Lattice gas on the triangles-in-kagome lattice, with V₁, V₁′, V₂, ε_A and ε_B

The infinite triangles-in-kagome lattice has sites (2,0), (0,2), (2,2) of type A and (−1,−1), (2,−1), (1,1), (2,1), (−1,2), (1,2) of type B, repeated with periods (4,0) and (0,4), with metric R² = x² + xy + y². Each site has an occupation n = 0 or 1, and H = Σ V nᵢnⱼ, counting each pair once, with couplings labelled by symmetry class. A particle also costs ε_A on type A and ε_B on type B.

class | R² | example | pairs per site
1 | 1 | (2,0) to (1,1), A–B | 4/3
1′ | 1 | (1,1) to (2,1), B–B | 2/3
2 | 3 | (2,0) to (1,2), A–B | 2/3

Bound the least energy per site E₀ at each density θ from 0 to 1, for (V₁, V₁′, V₂, ε_A, ε_B) = (6, 5, −1, 0, 5), (4, 1, 1, 3, 0) and (12, 4, −1, 2, 0).

With spatial averages θ = ⟨n⟩ and P = ⟨nᵢnⱼ⟩, the energy per site is E = (4/3)V₁P₁ + (2/3)V₁′P₁′ + (2/3)V₂P₂ + (1/3)ε_A θ_A + (2/3)ε_B θ_B. An inequality that holds in every state of a small cluster can be averaged over all the cluster's symmetry images. That makes it a linear constraint on these moments in any configuration, periodic or not. Below, a, b, c, … are the values on a cluster's sites, in order, and brackets give the classes of their pairs. Coexisting domains of two structures attain the chord between their points (θ, E). Kanamori's method proves a chord to be E₀ by writing E minus the chord as a sum of nonnegative terms. Overall θ = (θ_A + 2θ_B)/3.

For (6, 5, −1, 0, 5), E = (10/3)θ_B + 8P₁ + (10/3)P₁′ − (2/3)P₂. A search of periodic cells suggests these structures, with moments (θ_A, θ_B, P₁, P₁′, P₂):
I: the empty lattice; (0, 0, 0, 0, 0); θ = 0, E = 0
II: particles on type A and vacancies on type B; (1, 0, 0, 0, 0); θ = 1/3, E = 0
III: vacancies only at (1,1), (1,2), (2,3), (3,3), with periods (4,0), (0,4) (9-site cell); (1, 1/3, 1/3, 0, 1/3); θ = 5/9, E = 32/9
IV: vacancies only where x + 2y ≡ 0 mod 4 (9-site cell); (2/3, 2/3, 1/3, 1/3, 2/3); θ = 2/3, E = 50/9
V: vacancies only at (2,1), (2,3), with periods (4,0), (0,4) (9-site cell); (1, 2/3, 2/3, 1/3, 2/3); θ = 7/9, E = 74/9
VI: the full lattice; (1, 1, 1, 1, 1); θ = 1, E = 14

On the pair a (2,0), b (1,2) [types AB; in class 2], L₁ = ⟨b(1−a)⟩ = θ_B − P₂ ≥ 0.
Chord I–II is exact, as E = (2/3)L₁ + (8/3)θ_B + 8P₁ + (10/3)P₁′ ≥ 0.
On (2,0), (1,1) [types AB; in class 1], L₂ = ⟨(1−a)(1−b)⟩ = 1 − θ_A − θ_B + P₁ ≥ 0.
On the equilateral triangle a (2,0), b (1,1), c (2,1) [types ABB; ab, ac in class 1; bc in 1′], the integer N = a+b+c has ⟨N⟩ = θ_A + 2θ_B and ⟨N²⟩ = θ_A + 2θ_B + 4P₁ + 2P₁′, so (N−1)(N−2) ≥ 0 gives L₃ = 1 − θ_A − 2θ_B + 2P₁ + P₁′ ≥ 0.
Chord II–III is exact, as E − (16θ − 16/3) = (2/3)L₁ + (8/3)L₂ + (8/3)L₃ + (2/3)P₁′ ≥ 0.
On (1,1), (2,1), (1,2) [types BBB; all pairs in class 1′], (a+b+c−1)(a+b+c−2) ≥ 0 gives L₄ = 1 − 3θ_B + 3P₁′ ≥ 0.
Chord III–IV is exact, as E − (18θ − 58/9) = (2/3)L₁ + 4L₂ + 2L₃ + (4/9)L₄ ≥ 0.
On (1,1), (2,1) [types BB; in class 1′], L₅ = ⟨(1−a)(1−b)⟩ = 1 − 2θ_B + P₁′ ≥ 0.
Chord IV–V is exact, as E − (24θ − 94/9) = (2/3)L₁ + 8L₂ + (4/9)L₄ + 2L₅ ≥ 0.
Chord V–VI is exact, as E − (26θ − 12) = (2/3)L₁ + 8L₂ + (10/3)L₅ + (2/3)(1 − θ_A) ≥ 0.

So at chemical potential μ the ground state has θ = 1/3 for 0 < μ < 16, θ = 5/9 for 16 < μ < 18, θ = 2/3 for 18 < μ < 24 and θ = 7/9 for 24 < μ < 26. A linear program at fixed θ also bounds E₀, starting from the range that the one-site moments leave each term alone (Fréchet's inequalities). The table gives its bound at the θ of II, III, IV and V as larger clusters are admitted, and the worst gap there, relative to the 62/27 by which II beats a random arrangement with the same θ, which has E = 62/27.

θ | 1/3 | 5/9 | 2/3 | 7/9 | gap
each term alone (Fréchet) | 0 | 8/3 | 16/3 | 74/9 | 39%
plus L on ≤ 3 sites | 0 | 32/9 | 50/9 | 74/9 | 0

For (4, 1, 1, 3, 0), E = θ_A + (16/3)P₁ + (2/3)P₁′ + (2/3)P₂. The candidates are:
I: θ = 0, E = 0
VII: particles only at (1,2), (3,2), with periods (4,0), (0,4) (9-site cell); (0, 1/3, 0, 0, 0); θ = 2/9, E = 0
VIII: particles only where y ≡ 1 mod 2 (9-site cell); (0, 2/3, 0, 1/3, 0); θ = 4/9, E = 2/9
IX: vacancies on type A and particles on type B; (0, 1, 0, 1, 0); θ = 2/3, E = 2/3
VI: θ = 1, E = 23/3

Chord I–VII is exact, as E = θ_A + (16/3)P₁ + (2/3)P₁′ + (2/3)P₂ ≥ 0.
Chord VII–VIII is exact, as E − (θ − 2/9) = (2/9)L₄ + (2/3)θ_A + (16/3)P₁ + (2/3)P₂ ≥ 0.
Chord VIII–IX is exact, as E − (2θ − 2/3) = (2/3)L₅ + (1/3)θ_A + (16/3)P₁ + (2/3)P₂ ≥ 0.
On the sites of L₁, L₆ = ⟨(1−a)(1−b)⟩ = 1 − θ_A − θ_B + P₂ ≥ 0.
Chord IX–VI is exact, as E − (21θ − 40/3) = (16/3)L₂ + (2/3)L₅ + (2/3)L₆ + (20/3)(1 − θ_B) ≥ 0.
So θ = 2/9 for 0 < μ < 1, θ = 4/9 for 1 < μ < 2 and θ = 2/3 for 2 < μ < 21.

For (12, 4, −1, 2, 0), E = (2/3)θ_A + 16P₁ + (8/3)P₁′ − (2/3)P₂. The candidates are:
I: θ = 0, E = 0
X: particles only where x + 2y ≡ 0 mod 4 (9-site cell); (1/3, 1/3, 0, 0, 1/3); θ = 1/3, E = 0
IX: θ = 2/3, E = 8/3
VI: θ = 1, E = 56/3

On the sites of L₁, L₇ = ⟨a(1−b)⟩ = θ_A − P₂ ≥ 0.
Chord I–X is exact, as E = (2/3)L₇ + 16P₁ + (8/3)P₁′ ≥ 0.
Chord X–IX is exact, as E − (8θ − 8/3) = (8/3)L₃ + (2/3)L₇ + (32/3)P₁ ≥ 0.
Chord IX–VI is exact, as E − (48θ − 88/3) = 16L₂ + (8/3)L₅ + (2/3)L₇ + (32/3)(1 − θ_B) ≥ 0.
So θ = 1/3 for 0 < μ < 8 and θ = 2/3 for 8 < μ < 48.

The searches whose results were kept took 0.4 s.